Frustrating spins 2 on an offset stack of two triangles

All 6 sites have spin s = 2. H = Σ J Sᵢ·Sⱼ over 9 bonds:
J = 1 on 1–2, 2–3, 2–4, 3–5, 4–5, 5–6
J = x on 1–3, 3–4, 4–6
As x rises from 0, bound the first point x* at which the ground state's total spin changes.

Bounds are rounded outwards (lower ones down, upper ones up), and the intercepts and slopes of the states' lines are rounded up. Percentages come from the printed bounds.

Write H = A + xB. For x ≤ 0, Lieb–Mattis applies to the sublattices {1,3,4,6} and {2,5}, of spins 4×2 = 8 and 2×2 = 4, so S = 4. Let E be the lowest energy with S = 4, and F that of the other 12 sectors. Certified diagonalization (<0.1 s) gives, at x = 0:
S | multiplets | energy ≥ | slope ⟨B⟩ ≤
0 | 65 | −21.413 | 3.326
1 | 180 | −23.180 | 5.482
2 | 260 | −24.797 | 7.566
3 | 295 | −26.311 | 9.649
4 | 285 | −27.741 | 11.744
5 | 240 | −24.068 | 11.656
6 | 180 | −19.652 | 11.558
7 | 120 | −14.468 | 11.473
The 5 sectors left out have energy ≥ −8.489.

Split B into solvable pieces, with S(…) summing spins:
  0.5 S₃·S(1,4) ≥ −0.5×2×(4 + 1) = −5; likewise S₄·S(3,6)
  0.5 S₁·S₃ ≥ −0.5×2×(2 + 1) = −3; likewise S₄·S₆
Pairs in several pieces get their full J: 2×0.5 = 1 on 1–3, 3–4 (and pairs equivalent by symmetry). So B ≥ −2×5 − 2×3 = −16. By Weyl, F ≥ −26.311 − 16x while E's state at x = 0 gives E ≤ −27.74 + 11.744x, so x* ≥ 1.429/27.744 ≥ 0.0515.

E and F are concave, so they lie above their chords and below their states' lines ⟨A⟩ + x⟨B⟩. The spin holds while one of E's lines is under F's chords, and has changed once one of F's lines is under E's chords. A coarse scan first finds the spin changed at x = 0.5, so start there.
x = 0.5: E ≥ −21.924 with line −27.654 + 11.462x, and F ≥ −22.41 (S = 2) with line −23.117 + 1.416x.
  −27.654 + 11.462x minus F's chord is −1.343 at 0 and 0.487 at 0.5, so x* ≥ 0.5×1.343/1.83 ≥ 0.366.
  −23.117 + 1.416x minus E's chord is 4.624 at 0 and −0.485 at 0.5, so x* ≤ 0.5×4.624/5.109 ≤ 0.453.
x = 0.4: E ≥ −23.075 with line −27.696 + 11.555x, and F ≥ −22.934 (S = 3) with line −25.657 + 6.811x.
  [0, 0.4] is safe: at worst, at 0.4, −23.074 < −22.934.
  −27.696 + 11.555x minus F's chord is −0.14 at 0.4 and 0.4915 at 0.5, so x* ≥ 0.4 + 0.1×0.14/0.6315 ≥ 0.4221.
  −25.657 + 6.811x minus E's chord is 0.1424 at 0.4 and −0.3275 at 0.5, so x* ≤ 0.4 + 0.1×0.1424/0.4699 ≤ 0.4304.
x = 0.435: E ≥ −22.6706 with line −27.684 + 11.5254x, and F ≥ −22.7003 (S = 3) with line −25.533 + 6.5123x.
  −27.684 + 11.5254x minus F's chord is −0.13984 at 0.4 and 0.029849 at 0.435, so x* ≥ 0.4 + 0.035×0.13984/0.169689 ≥ 0.4288.
  −25.533 + 6.5123x minus E's chord is 0.14692 at 0.4 and −0.0295495 at 0.435, so x* ≤ 0.4 + 0.035×0.14692/0.1764695 ≤ 0.4292.

So 0.4288 ≤ x* ≤ 0.4292. The width is 0.093% of the lower end, and Weyl's bound reached 12% of that end. To first order in x, S = 3 would cross at (−26.311 + 27.741)/(11.744 − 9.649) ≈ 0.683. Classical spins start to cant near 0.423. Further diagonalization finds a ground state with S = 3 at x = 0.43; S = 2 at x = 0.5; S = 0 at x = 1, 1.5, 2, 3, 5 and 10.